Partition function of an Ising ferromagnet on a 3×6 cylinder

Spins σ = ±1 on sites a to r have H = −ΣJσσ′ over 33 bonds.
J = 1: ab, ag, am, bc, bh, bn, cd, ci, co, de, dj, dp, ef, ek, eq, fl, fr, gh, gm, hi, hn, ij, io, jk, jp, kl, kq, lr, mn, no, op, pq, qr
Bound ln Z at kT = 3.

Bounds are rounded outwards (lower ones down, upper ones up), and the gaps between them come from the printed numbers.

As a trial state, keep only the tree am, bn, co, dp, eq, fr, gm, hn, io, jp, kq, lr, mn, no, op, pq, qr. Correlations multiply along it, with t = tanh(1/3) = 0.3215, so the other bonds' J⟨σσ⟩ are: ab via mn, t³; ag via m, t²; bc via no, t³; bh via n, t²; cd via op, t³; ci via o, t²; de via pq, t³; dj via p, t²; ef via qr, t³; ek via q, t²; fl via r, t²; gh via mn, t³; hi via no, t³; ij via op, t³; jk via pq, t³; kl via qr, t³. Gibbs–Bogoliubov adds (6t² + 10t³)/T to 18 ln 2 + 17 ln cosh(1/3), so ln Z ≥ 13.721. Retuning the tree's correlations gives 14.078, with jp moving most, to 0.66.

If a random tree contains each bond with probability ρ, then H is the mean of tree models with couplings J/ρ, and convexity bounds ln Z from above. With the two trees
ag, bc, bn, cd, co, dp, eq, fr, gh, hn, io, jk, jp, kl, kq, mn, qr
ab, am, bh, ci, de, dj, ef, ek, fl, gm, hi, ij, kq, lr, no, op, pq
equally likely, ln Z ≤ 18 ln 2 + 16 ln cosh(2/3) + ln cosh(1/3) ≤ 15.851. Over all 20,908,800 spanning trees, ρ is the effective resistance: about 0.44 on ci, co, dj, dp, io, jp; 218/495 on bh, bn, ek, eq, hn, kq; about 0.53 on ag, am, fl, fr, gm, lr; 31/55 on cd, ij, op; 149/264 on bc, de, hi, jk, no, pq; about 0.58 on ab, ef, gh, kl, mn, qr. The unrounded values give 15.847.

Any n sites can hold Σρ ≤ n − 1, and within that limit the best ρ evens out |J|/ρ. The densest part is the whole graph, with Σ|J| = 33 for 17 tree bonds. So ln Z ≤ 18 ln 2 + 17 ln cosh(11/17) ≤ 15.812, whatever the signs.

Splitting Z by the relative signs of some spins merges them into one, which feels the sum of their fields. Each line bounds one branch's ln Z with its own best ρ, after any constant ΣJσσ′/T among the merged spins.
c = j: field b + 2d + 2i + k + o + p; 17 ln 2 + 4 ln cosh(3/4) + 12 ln cosh(2/3) ≤ 15.3064
c = −j: field b − k + o − p; 17 ln 2 + 16 ln cosh(29/48) ≤ 14.5416
c = j = o: field b + 2d + 3i + k + n + 2p; 1/3 + 16 ln 2 + ln cosh(1) + 2 ln cosh(5/6) + 12 ln cosh(2/3) ≤ 14.9737
c = j = −o: field b + 2d + i + k − n; −1/3 + 16 ln 2 + ln cosh(2/3) + 14 ln cosh(13/21) ≤ 13.4915
c = −j = o: field b + i − k + n; 1/3 + 16 ln 2 + 7 ln cosh(13/21) + 5 ln cosh(3/5) + 2 ln cosh(1/2) + ln cosh(1/3) ≤ 13.8327
c = −j = −o: field b − i − k − n − 2p; −1/3 + 16 ln 2 + ln cosh(2/3) + 14 ln cosh(13/21) ≤ 13.4915
The table sums Z over these branches and those of further splits, giving each its own retuned tree for the lower bound. The spins are picked greedily for the upper bound, in an untimed search. Gaps are relative to ln Z − 18 ln 2, which by enumeration is 2.280.
spins merged | ln Z ≥ | ln Z ≤ | gap | time
cj | 14.023 | 15.689 | 73% | 0.2 s
cjo | 14.124 | 15.547 | 62% | 0.3 s
cjoh | 14.307 | 15.354 | 46% | 0.5 s
cjohe | 14.426 | 15.285 | 38% | 1 s
cjohep | 14.473 | 15.154 | 30% | 2 s
cjohepa | 14.565 | 15.094 | 23% | 3 s
cjohepan | 14.609 | 14.985 | 16% | 5 s

Of six rings of 3 bonds, none is frustrated; of 15 rings of 4 bonds, none is frustrated. Enumeration gives the levels −33 (×2), −27 (×22), −25 (×36), −23 (×60), … and ln Z = 14.757. Bethe's choice ρ = 1 gives 14.277, which the bounds already show to be too low. At other temperatures, without branching, ln Z is bounded as follows.
T | tree ≥ | exact | reweighted ≤
12 | 12.53 | 12.60 | 12.70
6 | 12.75 | 12.98 | 13.36
3/2 | 22.90 | 23.02 | 23.93
3/4 | 44.69 | 44.70 | 44.79